A moment bootstrap for the t–J model on the triangular bilayer at n = 1/3

Spin-½ electrons move on an infinite two-dimensional lattice with sites A and B in each cell, and the operators c are projected so that no site is doubly occupied. Each cell's bonds, with the far end's cell offset in brackets, are of two types:
  α: A–A(1,0), B–B(1,0), A–A(0,1), B–B(0,1), A–A(1,1), B–B(1,1)
  β (between the layers): A–B
Each site has seven bonds.

  H = Σ_bonds [−t T_ij + J(S_i·S_j − (1/4) n_i n_j)],

with T_ij = Σ_σ (c†_iσ c_jσ + h.c.), n_i = n_i↑ + n_i↓ and S_i the spin at i. Here t = 1 and J = 0.4. There are n = 1/3 electrons per site, or 2/3 per cell, and e is the ground-state energy per site. Which families of operators raise the lower bound on e most?

Bounds on e are rounded outwards (lower ones down, upper ones up). Gaps and percentages come from the rounded bounds.

For any operators O_a, the matrix ⟨O_a† O_b⟩ is positive semidefinite. The expectation values (moments) of a ground state averaged over the symmetries of H obey this. So the least energy of all symmetric moments that do, and that have the given density, is a lower bound, which a sum of squares certifies. Sites are named by position, so B10 is site B of cell (1,0). The equation of motion
  [c↑(A11), H] = −[c↑(A00) + c↑(A01) + c↑(A10) + c↑(B11) + c↑(A12) + c↑(A21) + c↑(A22)] − 0.1 [n(A00) + n(A01) + n(A10) + n(B11) + n(A12) + n(A21) + n(A22)] c↑(A11) + 0.2([S(A00) + S(A01) + S(A10) + S(B11) + S(A12) + S(A21) + S(A22)]·σ c(A11))↑ + 0.5 n(A11) [c↑(A00) + c↑(A01) + c↑(A10) + c↑(B11) + c↑(A12) + c↑(A21) + c↑(A22)] − (S(A11)·σ [c(A00) + c(A01) + c(A10) + c(B11) + c(A12) + c(A21) + c(A22)])↑
suggests which O to try, with σ the Pauli matrices.

Positive density matrices on single bonds, kept throughout, give e ≥ −2.3334. At that optimum the amplitudes g = ⟨c†_i↑ c_j↑⟩ around a site have Σg² = 7 × 0.16667² ≈ 0.194, above Pauli's limit ⟨n↑⟩(1 − ⟨n↑⟩) = 0.167 × 0.833 ≈ 0.139. Operators are taken from windows: those of radius 0 to 3, counted in bonds, around the sites A00 A01 hold 2, 12, 34 and 68 sites. Taking as O every c_i and c†_i in the largest window gives −1.6320. That optimum has Σg² = 6 × 0.114² + 0.047² ≈ 0.080. The site is empty, spin up or spin down with probabilities 0.667, 0.1665 and 0.1665, and Cauchy–Schwarz limits Σg² to 0.667 × 0.1665 ≈ 0.111. With windows of radius 0, 1, 2 and 3 this bound is −2.3334, −1.7685, −1.6663 and −1.6320.

Upper bounds come from trial states. Uncorrelated sites, filled at random, have energy −7/180. A Fermi sea with one fixed spin direction on each site (a net spin of 0.17 per site) gives e ≤ −1.0566. Separate strips holding 5/7 of the bonds, in matrix-product states of bond dimension 120, give e ≤ −1.0748. A gap is the distance from a lower bound to −1.0748, relative to the energy −7/180 + 1.0748 ≈ 1.0359 gained over the uncorrelated sites.

Each round now tries every remaining family and keeps the best. One-site operators fill the window of radius 2, and the others that of radius 1, which has 22 bonds. Here a pair i, j is a bond; l is two bonds from i; ñ_i = n_i − 2/3. Adjoints and all spin components are included. The 5-site ρ is the density matrix of the sites A00 B00 A01 B01 A11. Each entry is the rise of the rounded lower bound, in percent of the distance 0.5572 from −1.6320 to the upper bound, and 0 stands for anything under 0.05.
family | new moments at first | round 1 | round 2 | round 3
{n_i, S_i, c†_i c_j} | 189 | 12.8 | 1.9 | 0
c_i c_j | 53 | 0 | 0 | 0
ñ_i c_j | 167 | 16.5 | 2.4 | kept
S_i c_j | 241 | 41.4 | kept | kept
ñ_i c_l | 372 | 0.1 | 0 | 0.1
S_i c_l | 562 | 0.4 | 0.5 | 0.7
S_i S_l | 169 | 0 | 0 | 0
5-site ρ | 240 | 8.6 | 0.5 | 0
Most of what ñ_i c_j offered in round 1 is also supplied by S_i c_j. Most of what {n_i, S_i, c†_i c_j} offered in round 1 is also supplied by S_i c_j.

In the ladder each row adds to those above it. The last columns are some uncertified means at one optimum. Sums and limits use their unrounded values.
added | moments | largest matrix | seconds for this solve alone | lower bound | gap | T_ij on α | S_i·S_j on α | n_i n_j on α | T_ij on β | S_i·S_j on β | Σg² | its Cauchy–Schwarz limit
bonds only | 7 | 2 | <0.1 | −2.3334 | 121% | 0.667 | 0.000 | 0.000 | 0.667 | 0.000 | 0.194 | 0.111
c_i | 40 | 68 | 0.1 | −1.6320 | 54% | 0.454 | −0.080 | 0.106 | 0.187 | −0.180 | 0.080 | 0.111
S_i c_j | 281 | 112 | 0.8 | −1.4012 | 32% | 0.403 | −0.024 | 0.126 | 0.224 | −0.012 | 0.064 | 0.111
ñ_i c_j | 565 | 156 | 3 | −1.3880 | 30% | 0.402 | −0.023 | 0.081 | 0.242 | −0.016 | 0.064 | 0.111
S_i c_l | 1505 | 218 | 16 | −1.3842 | 30% | 0.401 | −0.021 | 0.082 | 0.249 | −0.011 | 0.064 | 0.111

From the bound −1.3842 after round 3, leaving out c_i costs 0.2605; S_i c_j costs 0.1553; ñ_i c_j costs 0.0141; S_i c_l costs 0.0038.

The gap 0.3094 of the best bound splits among the terms of H by the difference of their uncertified means:
term | coefficient per site | mean in the bound | in the best trial state | part of the gap
T_ij on α bonds | −3 | 0.4008 | 0.2969 | 0.3117
Five smaller terms, not listed, make up −0.0024. These approximate parts add up to 0.3093.

Result: −1.3842 ≤ e ≤ −1.0748, a gap of 30%. The best mean-field energy found, −1.0566, is too high by 0.0182 to 0.3276.